An organic radical with 14 nuclei, in a field

An electron spin 1/2 has H = 400 Sᶻ + Σ A S·I (model values, MHz) with 1 × ¹⁴N (I = 1, A = 60), 6 × ¹⁹F (I = 1/2, A = 40), 6 × ¹H (I = 1/2, A = 12) and 1 × ¹H (I = 1/2, A = 5). Bound the lowest energy E at M = Sᶻ + Σ Iᶻ = −5, 0 and 4.

Bounds are rounded outwards (lower ones down, upper ones up), and the pieces' minima and the coefficients in Hψ/ψ are rounded down. Gains and percentages come from the printed bounds.

A star of bonds has no sign problem, so by Perron–Frobenius each group's total spin K is maximal in the lowest state, K = (1, 3, 3, 1/2). Give each a piece A S·K + βSᶻ − μm, with m = Sᶻ + Kᶻ. These sum to H − μM if Σβ = 400 + 3μ, and then E ≥ μM + the sum of their minima. Their lower Breit–Rabi levels are −A/4 − μm − ½√(A²(K+½)² + 2Aβm + β²), or AK/2 ± β/2 − μm in the stretched states m = ±(K+½). With μ = 0, β = (189, 153, 45, 13) gives E ≥ −132.432 − 145.655 − 43.278 − 8.215 = −329.58 at every M.

Barta's bound is E ≥ min Hψ/ψ for any ψ > 0, with the off-diagonal elements made negative. View a group as 2K qubits with n up, and take ψ = Π zⁿ. To the diagonal energy, flip-flops add −Σ|A|z(2K − n)/2 with the electron up, and −Σ|A|n/(2z) with it down.

M = −5. The basis state Sᶻ = −1/2, Kᶻ = (1, −2, −3, −1/2) gives E ≤ −(400 + 60×1 − 40×2 − 12×3 − 5×1/2)/2 = −170.75. With μ = −24 the minima are:
  A = 60, β = 116, at m = 1/2: −15 + 12 − ½√(90² + 6960 + 116²) ≥ −87.434
  A = 40, β = 209, at m = −3/2: −10 − 36 − ½√(140² − 25080 + 209²) ≥ −143.726
  A = 12, β = 24, at m = −7/2 (stretched): 18 − 12 − 84 ≥ −78.000
  A = 5, β = −21, at m = −1 (stretched): 1.25 + 10.5 − 24 ≥ −12.250
So E ≥ −87.434 − 143.726 − 78.000 − 12.250 + 120 = −201.41. With z = (2.8, 1.1, 0.19, 1), Hψ/ψ is at least:
  electron up, Σn = 2: −218.59 + 114n₁ + 42n₂ + 7.14n₃ + 5n₄, least at (0, 0, 1, 1): −206.45
  electron down, Σn = 3: −90.75 − 40.715n₁ − 38.182n₂ − 37.579n₃ − 5n₄, least at (2, 1, 0, 0): −210.362
So E ≥ −210.362 by Barta. Diagonalizing 24 states certifies [−191.365, −191.364], with ⟨Kᶻ⟩ ≈ (0.39, −1.50, −2.96, −0.50).

M = 0. The basis state Sᶻ = −1/2, Kᶻ = (1, 3, −3, −1/2) gives E ≤ −(400 + 60×1 + 40×3 − 12×3 − 5×1/2)/2 = −270.75. With μ = −12 the minima are:
  A = 60, β = 153.9, at m = 1/2: −15 + 6 − ½√(90² + 9234 + 153.9²) ≥ −110.266
  A = 40, β = 158.9, at m = 5/2: −10 + 30 − ½√(140² + 31780 + 158.9²) ≥ −118.410
  A = 12, β = 60, at m = −7/2 (stretched): 18 − 30 − 42 ≥ −54.000
  A = 5, β = −8.8, at m = −1 (stretched): 1.25 + 4.4 − 12 ≥ −6.350
So E ≥ −110.266 − 118.410 − 54.000 − 6.350 = −289.026. With z = (2.6, 2.6, 1, 1), Hψ/ψ is at least:
  electron up, Σn = 7: −415.75 + 108n₁ + 72n₂ + 12n₃ + 5n₄, least at (0, 0, 6, 1): −338.75
  electron down, Σn = 8: −90.75 − 41.539n₁ − 27.693n₂ − 12n₃ − 5n₄, least at (2, 6, 0, 0): −339.986
So E ≥ −339.986 by Barta. Diagonalizing 74 states certifies [−279.0755, −279.0754], with ⟨Kᶻ⟩ ≈ (0.99, 2.96, −2.96, −0.50).

M = 4. The basis state Sᶻ = −1/2, Kᶻ = (1, 3, 1, −1/2) gives E ≤ −(400 + 60×1 + 40×3 + 12×1 − 5×1/2)/2 = −294.75. With μ = −5 the minima are:
  A = 60, β = 167, at m = 1/2: −15 + 2.5 − ½√(90² + 10020 + 167²) ≥ −119.749
  A = 40, β = 127, at m = 5/2: −10 + 12.5 − ½√(140² + 25400 + 127²) ≥ −121.122
  A = 12, β = 91, at m = 1/2: −3 + 2.5 − ½√(42² + 1092 + 91²) ≥ −53.266
  A = 5, β = 0, at m = −1 (stretched): 1.25 + 0 − 5 ≥ −3.750
So E ≥ −119.749 − 121.122 − 53.266 − 3.750 − 20 = −317.887. With z = (4.3, 6.95, 25.5, 1), Hψ/ψ is at least:
  electron up, Σn = 11: −1921.75 + 159n₁ + 159n₂ + 159n₃ + 5n₄, least at (2, 6, 2, 1): −326.75
  electron down, Σn = 12: −90.75 − 36.977n₁ − 22.878n₂ − 6.236n₃ − 5n₄, least at (2, 6, 4, 0): −326.916
So E ≥ −326.916 by Barta. Diagonalizing 36 states certifies [−303.2101, −303.2100], with ⟨Kᶻ⟩ ≈ (0.99, 2.96, 1.03, −0.50).

Each bound's distance from the upper end of E's enclosure, relative to that end's gain below the basis state. The last two bounds optimize a log ψ that is quadratic in the n's:
M | gain | pieces | Barta | quadratic, lower | quadratic, upper
−5 | 20.614 | 49% | 92% | −192.25 (4.3%) | −191.344 (0.097%)
0 | 8.3254 | 120% | 732% | −279.87 (9.5%) | −279.0737 (0.020%)
4 | 8.46 | 173% | 280% | −304.72 (18%) | −303.2037 (0.074%)